Heat-bath dynamics of sequences of 4 letters with forbidden neighbours

Each site of an infinite chain holds one of a, b, c, d. There may be no string ad, bd, cb, cc or da. All allowed configurations have equal weight. At rate 1 each site is redrawn given all the others. Bound the generator's gap Δ in equilibrium.

All bounds are rounded outwards (lower ones down, upper ones up). The percentage width comes from the printed bounds, as does the percentage after “at least”, which is rounded down.

Minus the generator is H = Σhᵢ, with projectors hᵢ = 1 − (conditional average over site i). In each context, with a dot for that site, the odds of a:b:c:d are
1:1:1:0 in a·a b·a
1:1:0:0 in a·b a·c b·b b·c
1:0:0:1 in c·b c·c
0:1:1:0 in d·a
0:1:0:1 in d·b d·c
0:0:1:1 in d·d
Elsewhere its value is forced.
The moves connect all fillings of 4 or more sites, so only constants are invariant.

Path coupling gives Δ ≥ κ if a one-site difference between two copies always heals faster, by κ, than it spreads. The same update rule extends to forbidden configurations, so the copies may pass through those. The difference heals at rate 1, and spreads at the total variation by which it shifts a neighbour's law. When the site beyond is a, b, c, d, that is:
difference | left | right | worst total
a/b | 1/3, 1/3, 1/2, 1/2 | 0, 0, 0, 0 | 1/2
a/c | 1/3, 1/3, 1/2, 1/2 | 2/3, 1/2, 1/2, 1 | 3/2
a/d | 2/3, 2/3, 1, 1/2 | 1/3, 1/2, 1/2, 1/2 | 3/2
b/c | 0, 0, 0, 0 | 2/3, 1/2, 1/2, 1 | 1
b/d | 1, 1, 1/2, 1/2 | 1/3, 1/2, 1/2, 1/2 | 3/2
c/d | 1, 1, 1/2, 1/2 | 1, 1/2, 1/2, 1/2 | 2
So κ = 1 − 2 = −1, which fails.

H² is H plus anticommutators, and only nearby ones can be negative. They obey {hᵢ,hⱼ} ≥ −c(hᵢ + hⱼ), with c the largest canonical correlation below 1 between the two sites, given the rest. The leading cases, one for each nonzero value:
context | joint weights | c²
a··a | [[1,1,1,0], [1,1,1,0], [1,0,0,0], [0,0,0,0]] | 2/9
a··b | [[1,1,0,0], [1,1,0,0], [1,0,0,1], [0,0,0,0]] | 1/2
c··a | [[1,1,1,0], [0,0,0,0], [0,0,0,0], [0,1,1,0]] | 1/6
c··d | [[0,0,1,0], [0,0,0,0], [0,0,0,0], [0,0,1,1]] | 1²/(1·2·2·1) = 1/4
So c ≤ 0.708: H² ≥ (1 − 2c)H has coefficient −0.416 and fails.

The transfer matrix on a, b, c, d is [[1,1,1,0], [1,1,1,0], [1,0,0,1], [0,1,1,1]]. From x(x − 1)(x² − 2x − 2) = 0 its top eigenvalue is 1 + √3, with left vector (1, 0.8660, 0.8660, 0.5000) and right (1, 1, 0.7321, 1). Unrounded, these give P(aa) = 0.122, P(ab) = 0.122, P(ac) = 0.0893, P(ba) = 0.106, P(bb) = 0.106, P(bc) = 0.0774, P(ca) = 0.106, P(cd) = 0.106, P(db) = 0.0610, P(dc) = 0.0447, P(dd) = 0.0610, which add up to 1 before rounding.

Upper bounds. A test function Σₓe^(ikx)uₓ gives Δ ≤ f/S, its Dirichlet form over its variance, per site. Below, [w] is 1 where the string w occurs and 0 elsewhere. For u = [d] at k = 0, f sums probability × rate × |change|² over one direction of each move that contributes: c(d→a)b 0.0387 × 1/2 × 1; c(d→a)c 0.0283 × 1/2 × 1; d(d→b)b 0.0223 × 1/2 × 1; d(d→b)c 0.0163 × 1/2 × 1; d(d→c)d 0.0223 × 1/2 × 1. S is the Fourier sum of the covariances at all distances, and both come from unrounded values. The best few distinct bounds from each length of string, with k the best multiple of π/2 or π/3 for each u:
u | mean | covariance at distance 0, 1, … | k | S | f | Δ ≤
[c] | 0.211 | 0.167, −0.0447, 0.0120 | π | 0.289 | 0.0779 | 0.270
[d] | 0.167 | 0.139, 0.0332, 0.0169 | 0 | 0.255 | 0.0640 | 0.251
[a] − [d] | 0.167 | 0.472, 0.155, 0.0615 | 0 | 0.9737 | 0.2922 | 0.301
[c] − [d] | 0.0447 | 0.376, −0.0913, 0.0279 | π | 0.632 | 0.164 | 0.260
[cd] | 0.106 | 0.0945, −0.0112, 0.00299 | π | 0.125 | 0.0447 | 0.358
[dd] | 0.0610 | 0.0573, 0.0186, 0.00445 | 0 | 0.110 | 0.0640 | 0.582
Optimizing u on 2, 3, 4, 5 sites (7, 19, 52, 142 parameters, 0.1 s) gives Δ ≤ 0.157, 0.125, 0.118, 0.116 at k = π.

Lower bounds. Let εₘ be the least nonzero level of m consecutive terms with the worst fixed boundary. Terms more than 1 apart commute, so their products are ≥ 0, and ‖h‖ ≤ 1. Squaring the block and adding its translates, as Knabe did, then gives Δ ≥ (mεₘ − 1)/(m − 1), which no length below makes positive. A semidefinite program also finds a γ for which H² − γH splits into positive m-term pieces and positive distant products, so Δ ≥ γ.
m | largest matrix | εₘ ≥ | that boundary | unknowns in the program | γ | seconds
2 | 7 | 0.2928 | a…b | 16 | fails (≈ −0.27) | 0.04
3 | 19 | 0.0990 | c…d | 180 | 0.0101 | 0.2
4 | 51 | 0.0190 | a…d | 1535 | 0.0779 | 2
5 | 139 | 0.0265 | a…d | – | not run | 0.06

So 0.0779 ≤ Δ ≤ 0.116, a width of 33% of the upper bound. The level ε₅ ≤ 0.0266, with 3, 16, 33, 34, 14% of its energy on successive terms (averaged over its degenerate states), lies at least 65% below Δ: the ends put it inside the bulk gap.